Local energies for hard-core bosons on a graph of eight sites and ten bonds

The bonds ⟨ij⟩ are 1–2, 2–3, 2–4, 2–5, 3–4, 3–5, 3–6, 4–5, 4–7, 5–8. N bosons, at most one to a site, have H = Σ [V nᵢnⱼ − t(bᵢ†bⱼ + bⱼ†bᵢ)]. Enclose the lowest eigenvalue E₀ for
  (a) N = 5; t = 1; V = −2
  (b) N = 5; t = 2; V = 1
  (c) N = 5; t = 3; V = −2

Bounds are rounded outwards (lower ones down, upper ones up). Percentages come from the rounded numbers as printed.

(a) No off-diagonal element is positive, so by Perron–Frobenius some ground state is nonnegative and has every symmetry. Up to the site permutations (1 6 7 8)(2 3 4 5) and (1 6)(2 3), the amplitudes (with their weights) are ψ₁ on 11111000 (4), ψ₂ on 11110100 (12), ψ₃ on 11110001 (12), ψ₄ on 11100110 (12), ψ₅ on 11100011 (12), ψ₆ on 11000111 (4). The weight w counts the configurations that share an amplitude. H is symmetric for the squared norm Σ wψ², and ⟨H⟩ = Σ wψ(Hψ)/Σ wψ². On the amplitudes, H acts as
  (Hψ)₁ = −14ψ₁ − 3ψ₃
  (Hψ)₂ = −11ψ₂ − 2ψ₃ − ψ₄
  (Hψ)₃ = −ψ₁ − 2ψ₂ − 9ψ₃ − 2ψ₅
  (Hψ)₄ = −ψ₂ − 8ψ₄ − 2ψ₅
  (Hψ)₅ = −2ψ₃ − 2ψ₄ − 6ψ₅ − ψ₆
  (Hψ)₆ = −3ψ₅ − 5ψ₆
The row sums are −17, −14, −14, −11, −11, −8, so E₀ ≥ −17 (Gershgorin).

For any positive ψ, the lowest level is a weighted average of the entry-by-entry ratios Hψ/ψ, as the overlap of ψ with that nonnegative ground state shows. So the least ratio is a lower bound (Barta), while ⟨H⟩ is an upper bound. ψ = (6, 2, 2, 1, 1, 1) gives Hψ = (−90, −27, −30, −12, −13, −8), with ratios −15, −13.5, −15, −12, −13, −8. The least gives E₀ ≥ −15, and ⟨H⟩ = (−2160 − 648 − 720 − 144 − 156 − 32)/(144 + 48 + 48 + 12 + 12 + 4) = −965/67 ≤ −14.4029.

ψ = (17, 4, 5, 2, 2, 1) gives Hψ = (−253, −56, −74, −24, −27, −11), with ratios of about −14.88, −14, −14.8, −12, −13.5, −11. The least gives E₀ ≥ −253/17 ≥ −14.8824, and ⟨H⟩ = (−17204 − 2688 − 4440 − 576 − 648 − 44)/(1156 + 192 + 300 + 48 + 48 + 4) = −6400/437 ≤ −14.6453.

ψ = (79, 12, 20, 4, 6, 2) gives Hψ = (−1166, −176, −295, −56, −86, −28), with ratios of about −14.76, −14.67, −14.75, −14, −14.33, −14. The least gives E₀ ≥ −1166/79 ≥ −14.7595, and ⟨H⟩ = (−368456 − 25344 − 70800 − 2688 − 6192 − 224)/(24964 + 1728 + 4800 + 192 + 432 + 16) ≤ −14.7424.

Hence −14.7595 ≤ E₀ ≤ −14.7424, a gap of 2.3% of the trial energy's depth below the best unsymmetrized configuration (at −14). Numerically (uncertified) E₀ ≈ −14.7440, so the lower bound has 91% of the slack.

(b) Now
  (Hψ)₁ = 7ψ₁ − 6ψ₃
  (Hψ)₂ = 3ψ₂ − 4ψ₃ − 2ψ₄
  (Hψ)₃ = −2ψ₁ − 4ψ₂ + 2ψ₃ − 4ψ₅
  (Hψ)₄ = −2ψ₂ − ψ₄ − 4ψ₅
  (Hψ)₅ = −4ψ₃ − 4ψ₄ − 2ψ₅ − 2ψ₆
  (Hψ)₆ = −6ψ₅ − 5ψ₆
The row sums are 1, −3, −8, −7, −12, −11, so E₀ ≥ −12.

ψ = (1, 1, 2, 2, 3, 4) gives Hψ = (−5, −9, −14, −16, −30, −38), with ratios −5, −9, −7, −8, −10, −9.5. The least gives E₀ ≥ −10, and ⟨H⟩ = (−20 − 108 − 336 − 384 − 1080 − 608)/(4 + 12 + 48 + 48 + 108 + 64) = −634/71 ≤ −8.9295.

ψ = (3, 4, 7, 8, 14, 20) gives Hψ = (−21, −32, −64, −72, −128, −184), with ratios of about −7, −8, −9.14, −9, −9.14, −9.2. The least gives E₀ ≥ −46/5 = −9.2, and ⟨H⟩ = (−252 − 1536 − 5376 − 6912 − 21504 − 14720)/(36 + 192 + 588 + 768 + 2352 + 1600) ≤ −9.0859.

ψ = (8, 11, 21, 24, 43, 63) gives Hψ = (−70, −99, −190, −218, −392, −573), with ratios of about −8.75, −9, −9.05, −9.08, −9.12, −9.10. The least gives E₀ ≥ −392/43 ≥ −9.1163, and ⟨H⟩ = (−2240 − 13068 − 47880 − 62784 − 202272 − 144396)/(256 + 1452 + 5292 + 6912 + 22188 + 15876) ≤ −9.0934.

Hence −9.1163 ≤ E₀ ≤ −9.0934, a gap of 0.23% of the trial energy's depth below the best unsymmetrized configuration (at 1). Numerically E₀ ≈ −9.0936, so the lower bound has over 99% of the slack.

(c) Now
  (Hψ)₁ = −14ψ₁ − 9ψ₃
  (Hψ)₂ = −13ψ₂ − 6ψ₃ − 3ψ₄
  (Hψ)₃ = −3ψ₁ − 6ψ₂ − 11ψ₃ − 6ψ₅
  (Hψ)₄ = −3ψ₂ − 12ψ₄ − 6ψ₅
  (Hψ)₅ = −6ψ₃ − 6ψ₄ − 10ψ₅ − 3ψ₆
  (Hψ)₆ = −9ψ₅ − 11ψ₆
The row sums are −23, −22, −26, −21, −25, −20, so E₀ ≥ −26.

ψ = (5, 4, 5, 3, 4, 3) gives Hψ = (−115, −91, −118, −72, −97, −69), with ratios −23, −22.75, −23.6, −24, −24.25, −23. The least gives E₀ ≥ −97/4 = −24.25, and ⟨H⟩ = (−2300 − 4368 − 7080 − 2592 − 4656 − 828)/(100 + 192 + 300 + 108 + 192 + 36) = −682/29 ≤ −23.5172.

ψ = (16, 13, 17, 11, 15, 11) gives Hψ = (−377, −304, −403, −261, −351, −256), with ratios of about −23.56, −23.38, −23.71, −23.73, −23.4, −23.27. The least gives E₀ ≥ −261/11 ≥ −23.7273, and ⟨H⟩ = (−24128 − 47424 − 82212 − 34452 − 63180 − 11264)/(1024 + 2028 + 3468 + 1452 + 2700 + 484) ≤ −23.5442.

ψ = (80, 64, 85, 55, 74, 54) gives Hψ = (−1885, −1507, −2003, −1296, −1742, −1260), with ratios of about −23.56, −23.55, −23.56, −23.56, −23.54, −23.33. The least gives E₀ ≥ −2003/85 ≥ −23.5648, and ⟨H⟩ = (−603200 − 1157376 − 2043060 − 855360 − 1546896 − 272160)/(25600 + 49152 + 86700 + 36300 + 65712 + 11664) ≤ −23.5455.

Hence −23.5648 ≤ E₀ ≤ −23.5455, a gap of 0.20% of the trial energy's depth below the best unsymmetrized configuration (at −14). Numerically E₀ ≈ −23.5458, so the lower bound has 98% of the slack.